Entropy of a five-state model with exclusions on the square lattice

Each site of the infinite square lattice is in one of the states a, b, c, d, e. Nearest neighbours may not form the pairs ae, be, cc, dd, de or ee, in either order. All allowed configurations have weight 1. Bound κ = lim Z^(1/N), where Z sums these weights on a rectangle of N sites with free boundaries. The entropy per site is ln κ.

Bounds are rounded outwards (lower ones down, upper ones up). Gaps and percentages come from the printed numbers.

Let λₙ and μₙ be the growth factors of Z per row on an open strip and on a cylinder, with rows of n sites. Building Z column by column instead uses a matrix S that is symmetric, because the weights are mirror symmetric. Rayleigh's principle for S, with half of a strip as trial vector, gives κ^(n−m) ≥ λₙ/λₘ for odd m < n, and tr Sⁿ gives κⁿ ≤ μₙ for even n (Calkin–Wilf).

Each growth factor is the top eigenvalue of a transfer matrix T. Rows equivalent under spatial symmetry or exchanging a with b form one class, as do those joined by a slash, which continue alike. Entry (i, j) sums the weights of all rows of class j that can follow one of class i. Rows that are forbidden, or that nothing can follow, are left out.

Strip of 1, on a, c, d, e: T = [2 1 1 0; 2 0 1 1; 2 1 0 0; 0 1 0 0] has the characteristic factor x⁴ − 2x³ − 6x² + 2, so λ₁ ≈ 3.6167.
Strip of 2, on aa/ab, ac, ad, cd, ce: T = [4 4 4 2 0; 4 2 4 1 1; 4 4 2 1 0; 4 2 2 1 1; 0 2 0 1 1] maps (51, 42, 41, 35, 11) to (606, 498, 489, 416, 130), so 130/11 ≤ λ₂ ≤ 489/41. Numerically, λ₂ ≈ 11.887. Closing it changes nothing, so μ₂ = λ₂.
Strip of 3, on aaa/aab/aba, aac/abc, aad/abd, aca/acb, acd, ace, ada/adb, adc, cac, cad, cdc, cec, dad, dcd, dce, ece: T = [8 8 8 4 4 0 4 4 2 4 1 0 2 1 0 0; 8 4 8 4 4 2 4 2 0 2 0 0 2 1 1 0; 8 8 4 4 2 0 4 4 2 2 1 0 0 0 0 0; 8 8 8 0 0 0 4 4 2 4 1 1 2 0 0 0; 8 8 4 0 0 0 4 4 2 2 1 1 0 0 0 0; 0 4 0 0 0 0 0 2 2 2 1 1 0 0 0 0; 8 8 8 4 4 0 0 0 2 4 0 0 2 1 0 0; 8 4 8 4 4 2 0 0 0 2 0 0 2 1 1 0; 8 0 8 4 4 4 4 0 0 0 0 0 2 1 2 1; 8 4 4 4 2 2 4 2 0 2 0 0 0 0 0 0; 8 0 8 4 4 4 0 0 0 0 0 0 2 1 2 1; 0 0 0 4 4 4 0 0 0 0 0 0 0 1 2 1; 8 8 0 4 0 0 4 4 2 0 1 0 0 0 0 0; 8 8 0 0 0 0 4 4 2 0 1 1 0 0 0 0; 0 4 0 0 0 0 0 2 2 0 1 1 0 0 0 0; 0 0 0 0 0 0 0 0 2 0 1 1 0 0 0 0] maps (221, 180, 178, 185, 152, 45, 184, 154, 150, 143, 132, 44, 145, 127, 38, 12) to (8753, 7135, 7034, 7322, 6034, 1790, 7269, 6091, 5961, 5664, 5225, 1743, 5732, 5036, 1504, 476), so 7269/184 ≤ λ₃ ≤ 1790/45. Numerically, λ₃ ≈ 39.591.
Cylinder of 3, on aaa/aab, aac/abc, aad/abd, acd: T = [8 12 12 12; 8 8 12 8; 8 12 8 8; 8 8 8 6] has the characteristic factor x³ − 34x² − 88x + 64, so μ₃ ≈ 36.371.
Cylinder of 4, on aaaa/aaab/aabb/abab, aaac/aabc/abac, aaad/aabd/abad, aacd/abcd, acac/acbc, acad/acbd, acdc, acec, adad/adbd, adcd, cdcd, cdce, cece: T = [16 32 32 32 8 16 8 0 8 8 2 0 0; 16 24 32 24 4 12 4 2 8 6 1 1 0; 16 32 24 24 8 12 6 0 4 4 1 0 0; 16 24 24 20 4 8 4 2 4 4 1 1 0; 16 16 32 16 4 8 4 4 8 4 1 2 1; 16 24 24 16 4 12 2 2 4 2 0 0 0; 16 16 24 16 4 4 4 4 4 4 1 2 1; 0 8 0 8 4 4 4 4 0 2 1 2 1; 16 32 16 16 8 8 4 0 4 4 1 0 0; 16 24 16 16 4 4 4 2 4 4 1 1 0; 16 16 16 16 4 0 4 4 4 4 1 2 1; 0 8 0 8 4 0 4 4 0 2 1 2 1; 0 0 0 0 4 0 4 4 0 0 1 2 1] maps (269, 223, 222, 188, 189, 181, 163, 50, 187, 162, 143, 44, 15) to (33350, 27607, 27481, 23283, 23430, 22418, 20182, 6190, 23151, 20031, 17682, 5466, 1854), so 1854/15 ≤ μ₄ ≤ 5466/44. Numerically, μ₄ ≈ 123.84.

Each eigenvalue lies between a Rayleigh quotient and the largest ratio (Tv)ᵢ/vᵢ of a positive vector (Collatz–Wielandt), and what follows uses those enclosures unrounded, or the exact values. The table takes the best m, and gives the least gap so far in ln κ over the entropy, Δ ≈ 1.20 per site. The time at n = 5 includes finding μ₅.
n | m | κ ≥ | κ ≤ | gap/Δ | time
2 | 1 | 3.2866 | 3.4478 | 4.0% | <0.01 s
3 | 1 | 3.3085 | – | 3.4% | <0.01 s
4 | 3 | 3.3319 | 3.3360 | 0.10% | 0.02 s
5 | 3 | 3.3320 | – | 0.10% | 0.08 s
6 | 5 | 3.33221 | 3.33244 | 0.0058% | 0.6 s
7 | 5 | 3.33222 | – | 0.0055% | 0.6 s
8 | 7 | 3.332221 | 3.332238 | 0.00043% | 17 s

Parity matters here: μ₃^(1/3) = 3.313 is below κ.

Altogether 1.2036390 ≤ ln κ ≤ 1.2036442. Averaging each interaction independently, like Pauling, gives κ ≈ 5 × (16/25)² = 2.0480, whose logarithm lies 41% of Δ below the lower bound.